Lower bounds from spin-reflection positivity for a C₁₂H₁₂ non-Kekulé diradical with one hexagon in the Hubbard model

The molecule is C₁₂H₁₂, with the SMILES [CH2]C(=C)c1cc([CH2])cc(C=C)c1. Its 12 carbons, numbered in that order, have one π orbital each, and the 12 bonds are 1–2–3, 4–5–6–7, 8–9–10–11, 2–4, 4–12, 6–8 and 9–12. The Hamiltonian is H = −t Σ hᵢⱼ + U Σ nᵢ↑nᵢ↓, where hᵢⱼ = Σσ (c†ᵢσ cⱼσ + h.c.) hops along a bond. Here t = 1 and U = 1.5, so energies are in units of t.

E(M) is the lowest energy of this finite lattice model with 12 π electrons and Sᶻ = M, that is, with total spin at least M. We certify these energies and the spin gap.

Bounds are rounded outwards (lower ones down, upper ones up), unless marked ≈. Differences and percentages come from the printed numbers, and errors marked < are rounded up.

Atoms 1, 3, 4, 6, 9 and 11 form one sublattice, against six in the other, and we start from half the difference, M = 0. Exchange particles and holes for the down spins, with a sign on one sublattice. A state becomes a 924×924 matrix W, indexed by the occupations a of six up electrons and b of six down holes. H acts as L(W) = TW + WT + D∘W, where T is the spinless hopping, ∘ multiplies entries, and D(a, b) = 9 − 1.5a·b. The cross term is minus a Gram matrix.

Replacing a Hermitian W by |W| can't raise that term and changes no other, so some lowest state has W₀ ⪰ 0 (Lieb). If W ≻ 0 and L(W) ⪰ eW, then E(0) tr(W₀W) = tr(W₀L(W)) ≥ e tr(W₀W). This matrix form of Barta's bound needs only 924×924 factorizations for 853,776 amplitudes. The Hückel levels are ±2.3023, ±1.7644, ±1.5174, ±0.9225, ±0.6581 and 0 (twice). W = 1 has L(W) = 2T, so the lowest six give e ≈ 2×(−7.1647) = −14.3294. The best determinant found gives −10.26019 and a converged Lanczos vector −10.67827. Errors below are measured from the latter, as shares of the correlation energy between the two, 0.41808.

The matrix exp(−βT) is a projected spin-density-wave state, and multiplying its entries by exp(−gD), a Gutzwiller factor, keeps it positive. With tr W² = 1 and δ = 10⁻⁷ added to the diagonal, the largest e and the Rayleigh quotient bracket E(0) (a dash is below −100):

β | g = 0 | g = 0.05 | g = 0.1 | g = 0.2 | g = 0.3
0.3 | [−12.2, −6.2] | [−12.3, −5.9] | [−12.4, −5.6] | [−12.6, −5.0] | [−12.8, −4.4]
0.5 | [−11.49, −8.4] | [−11.60, −8.1] | [−11.7, −7.9] | [−12.0, −7.2] | [−12.2, −6.6]
0.7 | [−14.8, −9.4] | [−11.21, −9.3] | [−11.29, −9.1] | [−11.51, −8.7] | [−11.8, −8.1]
1.5 | [–, −10.28] | [−40, −10.40] | [−18.1, −10.47] | [−10.95, −10.42] | [−11.12, −10.15]
3 | [–, −10.21] | [−56, −10.40] | [−29, −10.53] | [−24, −10.618] | [−20.2, −10.48]
10 | [–, −10.16] | [–, −10.35] | [–, −10.49] | [–, −10.601] | [–, −10.48]

The best lower bound here, at β = 1.5 and g = 0.2, errs by 65%, and the best upper bound, at β = 3 and g = 0.2, by 14%. The latter state's own lower bound is worse than that of W = 1. Lanczos vectors grown from W = 1 needn't be positive, so δ is tuned for their lower bounds.

steps | least eigenvalue of W | δ | E(0) ≥ | error | E(0) ≤ | error
4 | −0.03 | 0.1 | −12.40 | 412% | −8.398 | 545%
8 | −0.009 | 0.03 | −11.09 | 98% | −10.427 | 60%
12 | −0.009 | 0.1 | −11.75 | 256% | −10.653 | 6.0%
16 | −5×10⁻⁴ | 0.003 | −11.11 | 103% | −10.67734 | 0.22%
24 | −3×10⁻⁵ | 10⁻⁴ | −10.80 | 29% | −10.67826 | 0.0024%
32 | −10⁻⁸ | 10⁻⁵ | −10.6825 | 1.0% | −10.67827 | <0.003%

After 80 Lanczos steps, W's eigenvalues begin 0.668, 0.668, 0.119, 0.119 and 0.109, and four of the 924 are below 10⁻⁷. With δ = 10⁻⁷ it proves −10.67829 ≤ E(0) ≤ −10.67827, in 12 s. Other sectors go the same way.

M | size of W | free electrons | E(M) ≥ | E(M) ≤ | E(M) − E(M − 1)
0 | 924 | −14.3294 | −10.6783 | −10.6782 | –
1 | 792 | −14.3294 | −10.6663 | −10.6662 | [0.0119, 0.0121]
2 | 495 | −13.0132 | −9.6812 | −9.6811 | [0.9850, 0.9852]
3 | 220 | −11.1682 | −8.3616 | −8.3615 | [1.3195, 1.3197]
4 | 66 | −8.1334 | −6.0477 | −6.0476 | [2.3138, 2.3140]
5 | 12 | −4.6046 | −3.3880 | −3.3879 | [2.6596, 2.6598]
6 | 1 | 0.0000 | 0.0000 | 0.0000 | [3.3879, 3.3880]

So the ground state is a singlet, and the lowest state of higher spin is 0.0119 to 0.0121 above it, against 0.0000 for free electrons.